A waveguide of width 5 with one bulge

x | 0 | 4 | 8 | 14 | 20 | 21 | 24
ceiling | 5 | 2 | 3 | 5 | 4 | 2 | −1
floor | 0 | −1 | −3 | −2 | −3 | −5 | −6

Two hard walls run straight between these heights, and level beyond them. Bound the eigenvalues λₙ of −∇² below the continuum.

Bounds are rounded outwards (lower ones down, upper ones up), and all levels with the potential V are rounded down. Gaps and percentages come from the printed numbers, and those over 300% keep two significant digits.

The continuum's edge is π²/25 = 0.3947842. A cross-section of width w costs at least V = π²/w², so the lowest level of −f″ + Vf is a lower bound. Trial states f(x) times the local transverse ground state instead see W = V + (π²(a² + ab + b²)/3 + (a − b)²/4)/w², where a and b are the floor's and ceiling's slopes. So every level of −f″ + Wf is an upper bound (Born–Huang).

x | w | a, b | Ww²
0 to 4 | 5 to 3 | −1/4, −3/4 | 61π²/48 + 1/16 = 12.61
4 to 8 | 3 to 6 | −1/2, 1/4 | 17π²/16 + 9/64 = 10.63
8 to 14 | 6 to 7 | 1/6, 1/3 | 115π²/108 + 1/144 = 10.52
14 to 20 | 7 | −1/6, −1/6 | 37π²/36 = 10.14
20 to 21 | 7 | −2, −2 | 5π² = 49.35
21 to 24 | 7 to 5 | −1/3, −1 | 40π²/27 + 1/9 = 14.73

At the energy edge − κ², the solution that decays on the left starts with f′/f = κ. By Sturm, a level lies lower exactly if f has a node or ends with f′/f < −κ. In unit steps, integrate with each step's least V at κ = 0.41, and with its largest W at κ = 0.35. The integration carries unrounded values.

to x | w there | least V | f′/f | largest W | f′/f
1 | 9/2 | 0.395 | 0.410 | 0.622 | 0.506
2 | 4 | 0.487 | 0.472 | 0.788 | 0.661
3 | 7/2 | 0.617 | 0.577 | 1.029 | 0.829
4 | 3 | 0.806 | 0.716 | 1.401 | 1.031
5 | 15/4 | 0.702 | 0.696 | 1.181 | 0.964
6 | 9/2 | 0.487 | 0.570 | 0.756 | 0.754
7 | 21/4 | 0.358 | 0.450 | 0.525 | 0.582
8 | 6 | 0.274 | 0.344 | 0.386 | 0.443
9 | 37/6 | 0.260 | 0.281 | 0.292 | 0.321
10 | 19/3 | 0.246 | 0.235 | 0.277 | 0.246
11 | 13/2 | 0.234 | 0.196 | 0.262 | 0.189
12 | 20/3 | 0.222 | 0.160 | 0.249 | 0.139
13 | 41/6 | 0.211 | 0.124 | 0.237 | 0.090
14 | 7 | 0.201 | 0.088 | 0.225 | 0.039
15 | 7 | 0.201 | 0.057 | 0.207 | −0.027
16 | 7 | 0.201 | 0.030 | 0.207 | −0.096
17 | 7 | 0.201 | 0.005 | 0.207 | −0.180
18 | 7 | 0.201 | −0.021 | 0.207 | −0.303
19 | 7 | 0.201 | −0.047 | 0.207 | −0.536
20 | 7 | 0.201 | −0.076 | 0.207 | −1.332
21 | 7 | 0.201 | −0.110 | 1.007 | node
22 | 19/3 | 0.201 | −0.153 | 0.367 | –
23 | 17/3 | 0.246 | −0.158 | 0.459 | –
24 | 5 | 0.307 | −0.093 | 0.589 | –

The first ends above −0.41 with no node, so no level is below 0.2266. The second has a node, so λ₁ ≤ 0.2723. These and finer steps give these levels, where with V only the first is a bound:

step | levels with V | with W
1 | 0.2316, 0.3090 | 0.2674
1/4 | 0.2342, 0.3165 | 0.2645, 0.38961
1/32 | 0.2350, 0.3188 | 0.2638, 0.38730

Cutting off a lead 1.5 widths down with a Robin wall of coefficient κ leaves a tail that costs at least its threshold minus κ². So λₙ is at least the smaller of that and the cut region's n-th level, which finite elements bound by Lehmann–Goerisch. The same functions, with tails that decay at the rate κ, give upper bounds. Binding is the edge minus the upper bound.

n | κ | lower | upper | binding/edge | gap/binding
1 | 0.3704 | 0.257493 | 0.257494 | 34.8% | 0.00073%
2 | 0.1446 | 0.373864 | 0.373867 | 5.30% | 0.014%

Neumann cuts at x = 0 and 24 leave level 3 at or above 0.4713, so exactly two levels lie below the edge. Of the binding energies of the first two, in steps of 1/32, V gives 116% and 360%, and W gives 95% and 36%.